Foreseeing from small pieces where a 2-RDM bound needs help: three Ge–H σ bonds of methylgermane with its Ge–H8 bond stretched to 2.25 Å

Methylgermane (CH₆Ge, SMILES C[GeH3]), with its Ge–H8 bond stretched from 1.49 to 2.25 Å. Bond lengths in Å: Ge–H6, Ge–H7 1.49. We keep 6 electrons in 6 localized RHF/def2-SVP orbitals, and freeze the other 38. Filled in the mean field: 1 = σ(Ge–H6), 2 = σ(Ge–H7), 3 = σ(Ge–H8). Empty: 4 = σ*(Ge–H8), 5 = σ*(Ge–H6), 6 = σ*(Ge–H7).

H = Σ h_pq E_pq + ½ Σ (pq|rs)(E_pq E_rs − δ_qr E_ps), where E_pq = a_p†a_q + b_p†b_q, and a and b annihilate up and down electrons. Our bounds are for this finite model, defined by these rounded integrals, with h_pq = h_qp, (pq|rs) = (qp|rs) = (rs|pq) and all others zero. Repulsion integrals under 12 were replaced by their mean field. All energies are in millihartree.
h11 = −2144, h22 = −2144, h33 = −1749, h44 = −1562, h55 = −1492, h66 = −1492, h12 = −81, h13 = −44, h14 = −52, h15 = −52, h16 = −73, h23 = −44, h24 = −52, h25 = −73, h26 = −52, h34 = −151, h35 = −56, h36 = −56, h45 = −25, h46 = −25, h56 = −71
(11|11) = 578, (11|22) = 269, (11|33) = 228, (11|44) = 269, (11|55) = 486, (11|66) = 288, (22|22) = 578, (22|33) = 228, (22|44) = 269, (22|55) = 288, (22|66) = 486, (33|33) = 448, (33|44) = 398, (33|55) = 243, (33|66) = 243, (44|44) = 393, (44|55) = 277, (44|66) = 277, (55|55) = 454, (55|66) = 299, (66|66) = 454
(14|14) = 16, (15|15) = 112, (16|16) = 16, (24|24) = 16, (25|25) = 16, (26|26) = 112, (34|34) = 117, (35|35) = 12, (36|36) = 12, (45|45) = 18, (46|46) = 18, (56|56) = 19
(11|15) = −83, (11|25) = 37, (11|26) = 39, (11|34) = 55, (11|35) = 34, (11|46) = −19, (11|56) = 23, (22|15) = 39, (22|16) = 37, (22|26) = −83, (22|34) = 55, (22|36) = 34, (22|45) = −19, (22|56) = 23, (33|14) = 26, (33|15) = 29, (33|24) = 26, (33|26) = 29, (33|34) = −71, (33|45) = 21, (33|46) = 21, (33|56) = −12, (44|14) = 16, (44|15) = 34, (44|24) = 16, (44|26) = 34, (44|34) = −40, (44|45) = 12, (44|46) = 12, (55|15) = −68, (55|25) = 24, (55|26) = 37, (55|34) = 55, (55|35) = 25, (55|56) = 13, (66|15) = 37, (66|16) = 24, (66|26) = −68, (66|34) = 55, (66|36) = 25, (66|56) = 13
(13|15) = 13, (14|45) = 13, (16|56) = 12, (23|26) = 13, (24|46) = 13, (25|56) = 12, (34|35) = 13, (34|36) = 13

We want to raise a lower bound on the energy E of the lowest singlet. In a large molecule, trying every condition would be too slow. Can small pieces of it, as in the method of increments, tell us which to add? The variational 2-RDM (two-electron reduced density matrix) lower bound, or bootstrap, is a semidefinite program. Its unknowns are the one- and two-body moments (expectation values), and it minimizes ⟨H⟩ under conditions that the true state meets. The moments that it finds, the minimizer, need not be those of any state. They can be taken real, and averaged over spin rotations. We start with the sum rules ⟨N⟩ = 6, ⟨E_pq N⟩ = 6⟨E_pq⟩ and ⟨S²⟩ = 0, and with ⟨O†O⟩ ≥ 0 for every O that removes two electrons (the P condition), adds two (Q) or moves one (G). At each step we try several further conditions, and keep the cheapest that gains at least two thirds as much as the best.

For orbital 1, say, α1 = a1†a1, β1 = b1†b1, α1′ = 1 − α1, n1 = E11, m1 = 2 − n1, S1 is its spin, and z1 and d1 project on zero and double occupation. A configuration lists the number of electrons in each orbital. The upper bound comes from a truncated configuration-interaction (CI) trial state, here multireference CISD (up to two electrons moved from 222000 or 220200), at −7616.078. Its main configurations, with their weights rounded down, are 222000 94.0%, 220200 3.9%, 022020 0.73%, 202002 0.73%, 220110 0.12%, 220101 0.12%. We build several such states with the help of full CI, which is affordable here, and pick one with a small error. Full CI also guides the search, by showing how much is left to gain. Numbers are computed in floating point unless they are called proved. Proved bounds are rounded outwards. Unproved energies and gains can be off by 1 in their last digit, as we round them so that they add up. Working uses the printed numbers, an expectation value given without working uses the unrounded moments, and a 0 may be a small number rounded.

We group each empty orbital with the filled one with which it has the largest exchange integral (pq|pq), which gives {1,5}, {2,6} and {3,4}. A piece is a few of these groups, with the other orbitals frozen at their mean-field occupations. P, Q and G are exact for two electrons or two holes, so the error starts with pairs of groups. We compare them with the lowest singlet of each such piece that has two to four empty orbitals.
piece | filled orbitals | gap
{1,2,5,6} | σ(Ge–H6) and σ(Ge–H7) | 0.249
{1,3,4,5} | σ(Ge–H6) and σ(Ge–H8) | 0.190
{2,3,4,6} | σ(Ge–H7) and σ(Ge–H8) | 0.190
If these errors simply added, the whole bound's would be 0.629.

Step 1. P, Q and G give −7618.140, which leaves a gap of 2.062. We show a few of the moments, rounded, in units of 10⁻⁴. We mostly pick ones that differ a lot from the trial state's, or that a test below depends on.
moment | meaning | trial state | minimizer
d5 | σ*(Ge–H6) doubly occupied | 79 | 93
m1m2 | holes in σ(Ge–H6) times holes in σ(Ge–H7) | 1 | 144
m1n6 | holes in σ(Ge–H6) times electrons in σ*(Ge–H7) | 4 | 139
m2n4 | holes in σ(Ge–H7) times electrons in σ*(Ge–H8) | 24 | 165
n5n6 | electrons in σ*(Ge–H6) times electrons in σ*(Ge–H7) | 0 | 132
E51² | a pair from σ(Ge–H6) to σ*(Ge–H6) | −1730 | −1860
E54m2 | an electron from σ*(Ge–H8) to σ*(Ge–H6), times holes in σ(Ge–H7) | 1 | −89
Against the trial state, the minimizer changes the terms of H that move no electrons by +4.58. Among the others, it saves most on moving a pair from σ(Ge–H6) to σ*(Ge–H6) (−1.45), then a pair from σ(Ge–H7) to σ*(Ge–H7) (−1.45).
With K = n4 + n5 + n6 electrons excited, ⟨K(K − 1)⟩/⟨K⟩ would be 1 for double excitations alone. It is 1.04 in the trial state and 1.65 in the minimizer, whose excitations come in larger bunches.

To find the numbered tests, we scan thousands of simple inequalities at the minimizer, and pick a few that it breaks, favouring short ones with a large estimated gain.

Erdahl's T2 condition is ⟨O†O + OO†⟩ ≥ 0 for any sum O of products of a creator followed by two annihilators. The three-body terms cancel.
(1) This tests the amplitude for moving an electron from σ*(Ge–H8) to σ*(Ge–H6) with the T2 operators u = b5†a2a5 and v = b5†a2a4, writing (u,v) for ⟨u†v + vu†⟩.
(u,u) = ⟨α2α5β5′ + α2′α5′β5⟩ = ⟨½ n5 − d5 + ⅔ S2·S5⟩ = ½(200) − 93 + ⅔(0) = 7
(v,v) = ⟨α2α4β5′ + α2′α4′β5⟩ = ⟨½ n4 − ¼ m2n4 + ¼ m2n5 − ¼ n4n5 + ⅓ S2·S4 + ⅓ S2·S5 + ⅓ S4·S5⟩ = ½(888) − ¼(165) + ¼(139) − ¼(159) + ⅓(−1) + ⅓(0) + ⅓(−10) ≈ 394
(u,v) = ⟨a5†a4 − a5†a4α2′ − a5†a4β5⟩ = ⟨½ E54 − ½ E54n5 − ⅙ E54m2 − ⅙ E52E24⟩ = ½(111) − ½(13) − ⅙(−89) − ⅙(−45) ≈ 71
For O = 7u − v, (O,O) = 49(7) + 394 − 14(71) = −257, which is impossible. The trial state gives 27.5.

T1 is like T2, but for products of three annihilators.
(2) This tests the amplitude for moving an electron from σ*(Ge–H8) to σ*(Ge–H6) with the T1 operators u = b1a5a6, v = b2a4a6 and w = b1a4a6.
(u,u) = ⟨β1α5α6 + β1′α5′α6′⟩ = ⟨½ m1 − ¼ m1n5 − ¼ m1n6 + ¼ n5n6 − ⅓ S1·S5 − ⅓ S1·S6 + ⅓ S5·S6⟩ = ½(193) − ¼(364) − ¼(139) + ¼(132) − ⅓(0) − ⅓(0) + ⅓(1) ≈ 4.1
(v,v) = ⟨β2α4α6 + β2′α4′α6′⟩ = ⟨½ m2 − ¼ m2n4 − ¼ m2n6 + ¼ n4n6 − ⅓ S2·S4 − ⅓ S2·S6 + ⅓ S4·S6⟩ = ½(193) − ¼(165) − ¼(364) + ¼(159) − ⅓(−1) − ⅓(0) + ⅓(−10) = 1
(w,w) = ⟨β1α4α6 + β1′α4′α6′⟩ = ⟨½ m1 − ¼ m1n4 − ¼ m1n6 + ¼ n4n6 − ⅓ S1·S4 − ⅓ S1·S6 + ⅓ S4·S6⟩ = ½(193) − ¼(165) − ¼(139) + ¼(159) − ⅓(−1) − ⅓(0) + ⅓(−10) ≈ 57
(u,v) = ⟨a5†b1†b2a4⟩ = ⟨⅓ E12E54 + ⅙ E52E14⟩ = ⅓(−5) + ⅙(0) ≈ −1.7
(u,w) = ⟨−a5†a4β1′ + a5†a4α6⟩ = ⟨−⅓ E54m1 + ⅙ E54n6 + ⅙ E51E14 − ⅙ E64E56⟩ = −⅓(10) + ⅙(−84) + ⅙(4) − ⅙(43) ≈ −23.8
(v,w) = ⟨−b2†b1 + b2†b1α4 + b2†b1α6⟩ = ⟨−½ E21 + ⅓ E21n4 + ⅓ E21n6 + ⅙ E41E24 + ⅙ E61E26⟩ = −½(21) + ⅓(−52) + ⅓(20) + ⅙(21) + ⅙(−8) = −19
For O = 2u + 2v + w, (O,O) = 4(4.1) + 4(1) + 57 + 8(−1.7) + 4(−23.8) + 4(−19) ≈ −107, which is impossible. The trial state gives 61.

Braces limit O to some orbitals. Doublet or quartet limits O to that spin. We can ask that a few orbitals have a positive reduced density matrix, with only the electron numbers and spins that the other orbitals can complete. Its higher moments are new unknowns, shared with any other condition on those orbitals.
A condition's cost is its number of Lagrange multipliers: one for an equation or inequality, and r(r + 1)/2 for each spin block with r rows, which makes 2034 for P, Q and G. Its gain is the rise in the bound when we add it and solve again. Its gain in its piece is defined in the same way, for the piece made of its own orbitals, with the conditions kept so far that lie there.
condition | cost | gain in its piece | gain
T1 on {1,2,5,6} | 220 | 0.243 | 0.135
T1 on {1,3,4,5} | 220 | 0.189 | 0.161
T1 on {2,3,4,6} | 220 | 0.189 | 0.161
quartet T2 on {1,3,4,5} | 300 | 0.189 | 0.155
quartet T2 on {2,3,4,6} | 300 | 0.189 | 0.155
density matrix of {1,2,5,6} | 860 | 0.249 | 0.622
We keep the density matrix of {1,2,5,6}, and the gap falls to 1.440.

Step 2.
moment | meaning | trial state | minimizer
m1m3 | holes in σ(Ge–H6) times holes in σ(Ge–H8) | 17 | 167
m2m3 | holes in σ(Ge–H7) times holes in σ(Ge–H8) | 17 | 167
m3n5 | holes in σ(Ge–H8) times electrons in σ*(Ge–H6) | 42 | 192
E51² | a pair from σ(Ge–H6) to σ*(Ge–H6) | −1730 | −1827
E65n4 | an electron from σ*(Ge–H6) to σ*(Ge–H7), times electrons in σ*(Ge–H8) | 13 | −113
⟨K(K − 1)⟩/⟨K⟩ is 1.52, against 1.04 in the trial state.

The negative eigenvalues of the whole T1 matrix, over spin orbitals, add up to −1035 in those units, with most weight on products of the orbitals 145 (10%), 246 (10%), 135 (10%) and 236 (10%). Those of T2 add up to −4179, led by 4†35 (5%), 4†36 (5%), 3†14 (3%) and 3†24 (3%).

(3) This tests the amplitude for moving an electron from σ*(Ge–H6) to σ*(Ge–H7) with the T2 operators u = b6†a4a6 and v = b6†a4a5.
(u,u) = ⟨α4α6β6′ + α4′α6′β6⟩ = ⟨½ n6 − d6 + ⅔ S4·S6⟩ = ½(193) − 89 + ⅔(−9) = 1.5
(v,v) = ⟨α4α5β6′ + α4′α5′β6⟩ = ⟨½ n6 + ¼ n4n5 − ¼ n4n6 − ¼ n5n6 + ⅓ S4·S5 + ⅓ S4·S6 + ⅓ S5·S6⟩ = ½(193) + ¼(173) − ¼(173) − ¼(16) + ⅓(−9) + ⅓(−9) + ⅓(−1) ≈ 86
(u,v) = ⟨a6†a5α4 − a6†a5β6⟩ = ⟨−½ E65n6 + ⅙ E65n4 − ⅙ E45E64⟩ = −½(5) + ⅙(−113) − ⅙(77) ≈ −34
For O = 4u + v, (O,O) = 16(1.5) + 86 + 8(−34) = −162, which is impossible. The trial state gives 71.

(4) This tests the amplitude for moving an electron from σ*(Ge–H8) to σ*(Ge–H7) with the T1 operators u = a3a4a5 and v = a3a5a6.
(u,u) = ⟨α3α4α5 + α3′α4′α5′⟩ = ⟨½ m3 − ¼ m3n4 − ¼ m3n5 + ¼ n4n5 + ⅓ S3·S4 + ⅓ S3·S5 + ⅓ S4·S5⟩ = ½(900) − ¼(1731) − ¼(192) + ¼(173) + ⅓(−6) + ⅓(−1) + ⅓(−9) ≈ 7.2
(v,v) = ⟨α3α5α6 + α3′α5′α6′⟩ = ⟨½ m3 − ¼ m3n5 − ¼ m3n6 + ¼ n5n6 + ⅓ S3·S5 + ⅓ S3·S6 + ⅓ S5·S6⟩ = ½(900) − ¼(192) − ¼(192) + ¼(16) + ⅓(−1) + ⅓(−1) + ⅓(−1) = 357
(u,v) = ⟨a6†a4α3′ − a6†a4α5⟩ = ⟨⅙ E64m3 − ⅙ E64n5 + ⅙ E63E34 + ⅙ E54E65⟩ = ⅙(216) − ⅙(−34) + ⅙(109) + ⅙(25) = 64
For O = 6u − v, (O,O) = 36(7.2) + 357 − 12(64) ≈ −152, which is impossible. The trial state gives 43.

T2′ extends T2 by letting each of its two squares add its own single annihilators, on any of the same orbitals, to O.
condition | cost | gain in its piece | gain
T1 on {1,2,5,6} | 220 | 0.000 | 0.000
T1 on {1,3,4,5} | 220 | 0.189 | 0.157
quartet T2 on {1,2,5,6} | 300 | 0.000 | 0.000
quartet T2 on {1,3,4,5} | 300 | 0.189 | 0.154
density matrix of {2,3,4,6} | 860 | 0.190 | 0.331
T2′ on {1,3,4,5} | 2928 | 0.190 | 0.229
T2′ on {2,3,4,6} | 2928 | 0.190 | 0.229
The last addition has cut the gain of T1 on {1,2,5,6} from 0.135 to 0.000. We keep the density matrix of {2,3,4,6}, and the gap falls to 1.109.

Step 3.
moment | meaning | trial state | minimizer
d6 | σ*(Ge–H7) doubly occupied | 79 | 86
m1m3 | holes in σ(Ge–H6) times holes in σ(Ge–H8) | 17 | 248
m1n4 | holes in σ(Ge–H6) times electrons in σ*(Ge–H8) | 24 | 253
E51² | a pair from σ(Ge–H6) to σ*(Ge–H6) | −1730 | −1818
E64n5 | an electron from σ*(Ge–H8) to σ*(Ge–H7), times electrons in σ*(Ge–H6) | 1 | −56
⟨K(K − 1)⟩/⟨K⟩ is 1.45, against 1.04 in the trial state.

(5) This tests the amplitude for moving an electron from σ*(Ge–H8) to σ*(Ge–H7) with the T2 operators u = b6†a5a6, v = b4†a5a6 and w = b6†a4a5.
(u,u) = ⟨α5α6β6′ + α5′α6′β6⟩ = ⟨½ n6 − d6 + ⅔ S5·S6⟩ = ½(189) − 86 + ⅔(−1) ≈ 7.8
(v,v) = ⟨β4′α5α6 + β4α5′α6′⟩ = ⟨½ n4 − ¼ n4n5 − ¼ n4n6 + ¼ n5n6 + ⅓ S4·S5 + ⅓ S4·S6 + ⅓ S5·S6⟩ = ½(884) − ¼(250) − ¼(53) + ¼(16) + ⅓(−9) + ⅓(−11) + ⅓(−1) ≈ 363
(w,w) = ⟨α4α5β6′ + α4′α5′β6⟩ = ⟨½ n6 + ¼ n4n5 − ¼ n4n6 − ¼ n5n6 + ⅓ S4·S5 + ⅓ S4·S6 + ⅓ S5·S6⟩ = ½(189) + ¼(250) − ¼(53) − ¼(16) + ⅓(−9) + ⅓(−11) + ⅓(−1) ≈ 133
(u,v) = ⟨b6†b4 − b6†b4α5 − b6†b4α6⟩ = ⟨½ E64 − ½ E64n6 − ⅓ E64n5 − ⅙ E54E65⟩ = ½(126) − ½(14) − ⅓(−56) − ⅙(30) ≈ 70
(u,w) = ⟨−a6†a4α5 + a6†a4β6⟩ = ⟨½ E64n6 − ⅙ E64n5 + ⅙ E54E65⟩ = ½(14) − ⅙(−56) + ⅙(30) ≈ 21.3
(v,w) = ⟨a6†b6†b4a4⟩ = ⟨½ E64²⟩ = ½(67) = 33.5
For O = 13u − 2v − w, (O,O) = 169(7.8) + 4(363) + 133 − 52(70) − 26(21.3) + 4(33.5) ≈ −1157, which is impossible. The trial state gives 170.

condition | cost | gain in its piece | gain
T1 on {1,3,4,5} | 220 | 0.189 | 0.245
T1 on {2,3,4,6} | 220 | 0.000 | 0.000
quartet T2 on {1,2,5,6} | 300 | 0.000 | 0.000
quartet T2 on {1,3,4,5} | 300 | 0.189 | 0.244
T2′ on {1,2,5,6} | 2928 | 0.000 | 0.000
T2′ on {2,3,4,6} | 2928 | 0.000 | 0.000
The last addition has raised the gain of T1 on {1,3,4,5} from 0.157 to 0.245. We keep T1 on {1,3,4,5}, and the gap falls to 0.864.

Step 4.
moment | meaning | trial state | minimizer
z1 | σ(Ge–H6) empty | 79 | 85
m1m3 | holes in σ(Ge–H6) times holes in σ(Ge–H8) | 17 | 137
m1n4 | holes in σ(Ge–H6) times electrons in σ*(Ge–H8) | 24 | 141
E21 | an electron from σ(Ge–H6) to σ(Ge–H7) | 20 | 30
E51² | a pair from σ(Ge–H6) to σ*(Ge–H6) | −1730 | −1796
Against the trial state, the minimizer changes the terms of H that move no electrons by +2.74. Among the others, it saves most on moving a pair from σ(Ge–H6) to σ*(Ge–H6) (−0.74), then a pair from σ(Ge–H7) to σ*(Ge–H7) (−0.68), then a pair from σ(Ge–H8) to σ*(Ge–H8) (−0.37).
⟨K(K − 1)⟩/⟨K⟩ is 1.28, against 1.04 in the trial state.

The negative eigenvalues of T1 add up to −409, led by 145 (10%), 246 (10%), 236 (10%) and 135 (9%). Those of T2 add up to −1518, led by 4†34 (4%), 3†15 (4%), 3†26 (3%) and 4†26 (3%).

(6) This tests the amplitude for moving an electron from σ(Ge–H7) to σ(Ge–H8) with the T2 operators u = b1†a1a2, v = b2†a1a2 and w = b3†a1a2.
(u,u) = ⟨α1β1′α2 + α1′β1α2′⟩ = ⟨½ m1 − z1 + ⅔ S1·S2⟩ = ½(178) − 85 + ⅔(−2) ≈ 2.7
(v,v) = ⟨α1α2β2′ + α1′α2′β2⟩ = ⟨½ m2 − z2 + ⅔ S1·S2⟩ = ½(178) − 85 + ⅔(−2) ≈ 2.7
(w,w) = ⟨α1α2β3′ + α1′α2′β3⟩ = ⟨½ m3 + ¼ m1m2 − ¼ m1m3 − ¼ m2m3 + ⅓ S1·S2 + ⅓ S1·S3 + ⅓ S2·S3⟩ = ½(901) + ¼(12) − ¼(137) − ¼(44) + ⅓(−2) + ⅓(−4) + ⅓(−4) ≈ 405
(u,v) = ⟨−b2†b1 + b2†b1α1′ + b2†b1α2′⟩ = ⟨−½ E21 + ½ m2E21 + ½ E21m1⟩ = −½(30) + ½(13) + ½(13) = −2
(u,w) = ⟨−b3†b1 + b3†b1α1′ + b3†b1α2′⟩ = ⟨−½ E31 + ½ E31m1 + ⅓ E31m2 − ⅙ E32E21⟩ = −½(70) + ½(10) + ⅓(−1) − ⅙(0) ≈ −30
(v,w) = ⟨−b3†b2 + b3†b2α1′ + b3†b2α2′⟩ = ⟨−½ E32 + ½ E32m2 + ⅓ E32m1 − ⅙ E31E12⟩ = −½(77) + ½(13) + ⅓(6) − ⅙(3) = −30.5
For O = 9u + 9v + w, (O,O) = 81(2.7) + 81(2.7) + 405 + 162(−2) + 18(−30) + 18(−30.5) ≈ −571, which is impossible. The trial state gives 48.

condition | cost | gain in its piece | gain
quartet T2 on {1,3,4,5} | 300 | 0.000 | 0.028
quartet T2 on {2,3,4,6} | 300 | 0.000 | 0.000
T2′ on {1,2,5,6} | 2928 | 0.000 | 0.000
T2′ on {1,3,4,5} | 2928 | 0.001 | 0.115
We keep T2′ on {1,3,4,5}, and the gap falls to 0.749.

In one more step we solve with 4 conditions, but find none that narrows the gap, so we stop.

At four of the four steps, a condition with the largest gain in its piece also gained most in the whole. But at two of those steps it shared that largest gain with one that did worse in the whole. These four additions cost 4868. Leaving out each addition in turn would lose 0.773, 0.462, 0.000 and 0.115. So T1 on {1,3,4,5} could now be dropped. For comparison, P, Q and G would leave 0.454 with all of T1 at a cost of 2695, or 0.260 with all of T2′ at a cost of 30201.

For the conditions that we kept, the Lagrange multipliers write H as a constant plus terms with nonnegative expectation values (a sum-of-squares certificate, too long to print). Rounding them and the trial state, checking in exact arithmetic and rounding the result outwards proves −7616.828 ≤ E ≤ −7616.078.
Evaluating the certificate in the trial state shows where the remaining gap is, rounded so as to add up: 0.106 in P, 0.176 in Q, 0.112 in G, 0.131 in the density matrix of {1,2,5,6}, 0.101 in the density matrix of {2,3,4,6} and 0.123 in T2′ on {1,3,4,5}. The other condition has under 0.001. Full CI gives −7616.327, so 0.249 of the gap is the trial state's own error.